Borromean windows of AABC and its parts, in barrier-ringed wells

Particles move in the three-dimensional continuum at zero total momentum, with H = Σkᵢpᵢ² + gΣxᵢⱼ v(rᵢⱼ), p = −i∇ and v(r) = −exp(−r²) + 0.05 exp(−(r/4)²). Here k = ħ²/2m is 1 for A, 1/10 for B and 1/3 for C, and x is 0 for AA, 1 for AB, 0.85 for AC and 0.39 for BC. Like particles are bosons. For AAB, AAC, ABC and AABC, numbered as written, bound the critical g above which H has negative spectrum. Which can be bound while none of their parts is?

Bounds are rounded outwards (lower ones down, upper ones up), which can only narrow a proved window. The table's ratios come from the printed bounds, and are also rounded outwards.

Counting nodes at zero energy shows that p² + gv first binds at g₀ ∈ [3.8762, 3.8763]. So a pair binds at g₀(kᵢ + kⱼ)/x, which is in [4.263, 4.264] for AB, [6.080, 6.081] for AC and [4.306, 4.307] for BC.
If the kinetic energy T is at least Σaᵢⱼpᵢⱼ², with each pᵢⱼ conjugate to rᵢⱼ, then H ≥ 0 for g ≤ g₀ min(a/x). The naive shares (kᵢ + kⱼ)/(number of bodies − 1) drop each pair's overall motion, and Hall and Post's (kᵢ + kⱼ)(mᵢ + mⱼ)/Σm do not. Better still, take a simplex with squared edges Dᵢⱼ, put (Dⱼₗ − Dᵢₗ)/2Dᵢⱼ of each spectator's pₗ into pᵢⱼ, match T whenever pᵢ = −pⱼ and the rest vanish, and tune D until a is nearly proportional to x. Shares and their equations are exact rationals, used unrounded, and decimals of a/x are rounded down. In the other direction, a trial state has negative energy above g = ⟨T⟩/⟨−Σxv⟩.

AAB. For AB, the naive a/x = 11/20 gives 2.131, and Hall and Post's 1.008 gives 3.907. Edges D₁₂ = 61 and D₁₃ = 32 give p₁₂ = (p₁ − p₂)/2 and p₁₃ = (p₁ − p₃)/2 − (29/64)p₂. Matching needs
a₁₂ + 1.8169 a₁₃ ≈ 2
(1/4) a₁₂ + 1.0022 a₁₃ ≈ 1.1
so T ≈ 0.01060 p₁₂² + 1.095 (p₁₃² + p₂₃²). Now a/x ≥ 1.094, and nothing binds up to 4.240.

AAC. For AC, the naive a/x = 0.7843 gives 3.040, and Hall and Post's 1.254 gives 4.860. Edges D₁₂ = 61 and D₁₃ = 35 give p₁₂ = (p₁ − p₂)/2 and p₁₃ = (p₁ − p₃)/2 − (13/35)p₂. Matching needs
a₁₂ + 1.5188 a₁₃ ≈ 2
(1/4) a₁₂ + 1.0165 a₁₃ ≈ 1.333
so T ≈ 0.01260 p₁₂² + 1.309 (p₁₃² + p₂₃²). Now a/x ≥ 1.539, and nothing binds up to 5.965.

ABC. For AB, AC and BC, the naive a/x = (11/20, 0.7843, 5/9) gives 2.131, and Hall and Post's (0.8642, 0.4481, 1.031) gives only 1.736. Edges D₁₂ = 47, D₁₃ = 59 and D₂₃ = 31 give p₁₂ = (p₁ − p₂)/2 − (14/47)p₃, p₁₃ = (p₁ − p₃)/2 − (8/59)p₂ and p₂₃ = (p₂ − p₃)/2 + (6/31)p₁. Matching needs
a₁₂ + 0.4040 a₁₃ + 0.0939 a₂₃ ≈ 1.1
0.6366 a₁₂ + a₁₃ + 0.4810 a₂₃ ≈ 1.333
0.0409 a₁₂ + 0.1328 a₁₃ + a₂₃ ≈ 0.4333
so T ≈ 0.7977 p₁₂² + 0.6759 p₁₃² + 0.3110 p₂₃². Now a/x ≥ (0.7977, 0.7951, 0.7974), and nothing binds up to 3.081.

AABC. For AB, AC and BC, the naive a/x = (11/30, 0.5228, 10/27) gives 1.421, and Hall and Post's (0.8066, 0.4183, 26/27) gives 1.621. Edges D₁₂ = 139, D₁₃ = 76, D₁₄ = 90 and D₃₄ = 38 give p₁₂ = (p₁ − p₂)/2, p₁₃ = (p₁ − p₃)/2 − (63/152)p₂ − (13/38)p₄, p₁₄ = (p₁ − p₄)/2 − (49/180)p₂ − (19/90)p₃ and p₃₄ = (p₃ − p₄)/2 + (7/38)(p₁ + p₂). Matching needs
a₁₂ + 1.6725 a₁₃ + 1.1927 a₁₄ ≈ 2
(1/4) a₁₂ + 1.0073 a₁₃ + 0.5094 a₁₄ + 0.0997 a₃₄ ≈ 1.1
(1/4) a₁₂ + 0.7144 a₁₃ + 1.0519 a₁₄ + 0.4681 a₃₄ ≈ 1.333
0.0499 a₁₃ + 0.1669 a₁₄ + a₃₄ ≈ 0.4333
so T ≈ 0.003399 p₁₂² + 0.7420 (p₁₃² + p₂₃²) + 0.6335 (p₁₄² + p₂₄²) + 0.2906 p₃₄². Now a/x ≥ (0.7420, 0.7452, 0.7451), and nothing binds up to 2.876.

Sums of correlated Gaussians (their number and time in brackets) give upper bounds. A cluster also has negative spectrum once any part of it does, which gives the better upper bound 4.264 for AAB (from AB). The last column is the critical g relative to the g at which one of the cluster's pairs first binds, so it is at most 1.
cluster | critical g ≥ | ≤, small basis | ≤, large basis | ratio
AAB | 4.240 | 4.289 (8, 0.1 s) | 4.265 (32, 0.6 s) | [0.994, 1.000]
AAC | 5.965 | 6.088 (8, 0.1 s) | 6.069 (32, 1.0 s) | [0.980, 0.999]
ABC | 3.081 | 3.415 (8, 0.1 s) | 3.409 (32, 0.7 s) | [0.722, 0.800]
AABC | 2.876 | 3.215 (10, 0.2 s) | 3.210 (48, 4.4 s) | [0.674, 0.753]
For AAB no window below the pair's 4.263 is proved. AAC is bound with no bound part for 6.069 < g ≤ 6.080. ABC is bound with no bound part for 3.409 < g ≤ 4.263. AABC has negative spectrum before any pair does, but ABC is only excluded up to 3.081, so which of them binds first is undecided.